Two strictly correlated electrons in a Gaussian dot with a super-Gaussian core

In the continuous plane, two electrons have a density ρ that is the sum of a part ∝ exp(−r³), holding 1.5, and a part ∝ exp(−r²/4), holding 0.5. Pairs at distance d repel with w = 1/d. V is the least mean repulsion of any plan, a joint distribution of the two positions with density ρ.

Bounds on the repulsion are rounded outwards (lower ones down, upper ones up). Gaps come from the printed numbers.

The distance is at most r₁ + r₂, with equality on opposite sides of the centre. Its mean is therefore at most ∫rρ ≈ 1.5·0.7385 + 0.5·1.772 ≈ 1.994, and as w is falling and convex, V ≥ w(∫rρ) ≥ 0.501. Placing the second electron at −r₁ gives V ≤ ∫ρ/(4r) ≤ 0.853. Convexity also makes it best to match small radii with large ones, since swapping partners brings two distances closer together whenever one pair has both larger radii. With N(r) the mean number within r, the optimal plan has N(r₁) = t and N(r₂) = 2 − t, for t uniform in (0, 1). The two radii meet at r = 0.828.

To bound its energy, cut t into K equal slices. Since w is convex, a pair's mean repulsion in a slice is at least w at its mean distance (Jensen), and at most the chord of w there, drawn across all distances that the positions' ranges allow (w at the least, if they are unbounded). For K = 5, with the chords from unrounded radii:
t | inner radius | outer radius | mean distance | repulsion ≥ | ≤
0 to 0.2 | 0 to 0.337 | 1.92 to ∞ | 0.2239 + 2.694 | 0.342 | 0.522
0.2 to 0.4 | 0.337 to 0.484 | 1.32 to 1.92 | 0.4138 + 1.555 | 0.507 | 0.526
0.4 to 0.6 | 0.484 to 0.604 | 1.10 to 1.32 | 0.545 + 1.20 | 0.573 | 0.580
0.6 to 0.8 | 0.604 to 0.716 | 0.950 to 1.10 | 0.6603 + 1.021 | 0.594 | 0.599
0.8 to 1 | 0.716 to 0.828 | 0.828 to 0.950 | 0.772 + 0.888 | 0.602 | 0.606

Averaging over the slices, with the last upper bound standing for V in gap/V:
K | V ≥ | V ≤ | gap/V | time
1 | 0.501 | 1.208 | 134% | <0.01 s
2 | 0.514 | 0.729 | 41% | <0.01 s
5 | 0.5236 | 0.5666 | 8.2% | <0.01 s
20 | 0.5267 | 0.5306 | 0.74% | 0.02 s
100 | 0.52701 | 0.52735 | 0.065% | 0.1 s
500 | 0.527037 | 0.527075 | 0.0072% | 0.6 s

The dual certificate is the Kantorovich potential u, with u′(r) = w′(r + f), where f is the partner's radius, and u(∞) = 0. Then u(r₁) + u(r₂) − w(d) is greatest on the plan, where it equals 0.989, so V = ∫ρu − 0.989. Uncertified values:
r | N(r) | f | w(r + f) | u(r) | u(f)
0.075 | 0.010 | 3.95 | 0.248 | 0.985 | 0.252
0.17 | 0.052 | 3.01 | 0.314 | 0.978 | 0.325
0.29 | 0.149 | 2.202 | 0.401 | 0.962 | 0.428
0.42 | 0.306 | 1.505 | 0.519 | 0.935 | 0.573
0.52 | 0.458 | 1.24 | 0.568 | 0.905 | 0.652
0.6 | 0.593 | 1.104 | 0.587 | 0.878 | 0.698
0.69 | 0.753 | 0.982 | 0.598 | 0.846 | 0.741
0.77 | 0.897 | 0.889 | 0.603 | 0.817 | 0.774
0.86 | 1.054 | 0.7973 | 0.603 | 0.785 | 0.807
1 | 1.273 | 0.675 | 0.597 | 0.734 | 0.852
1.3 | 1.587 | 0.492 | 0.558 | 0.633 | 0.914
2.2 | 1.851 | 0.290 | 0.402 | 0.428 | 0.962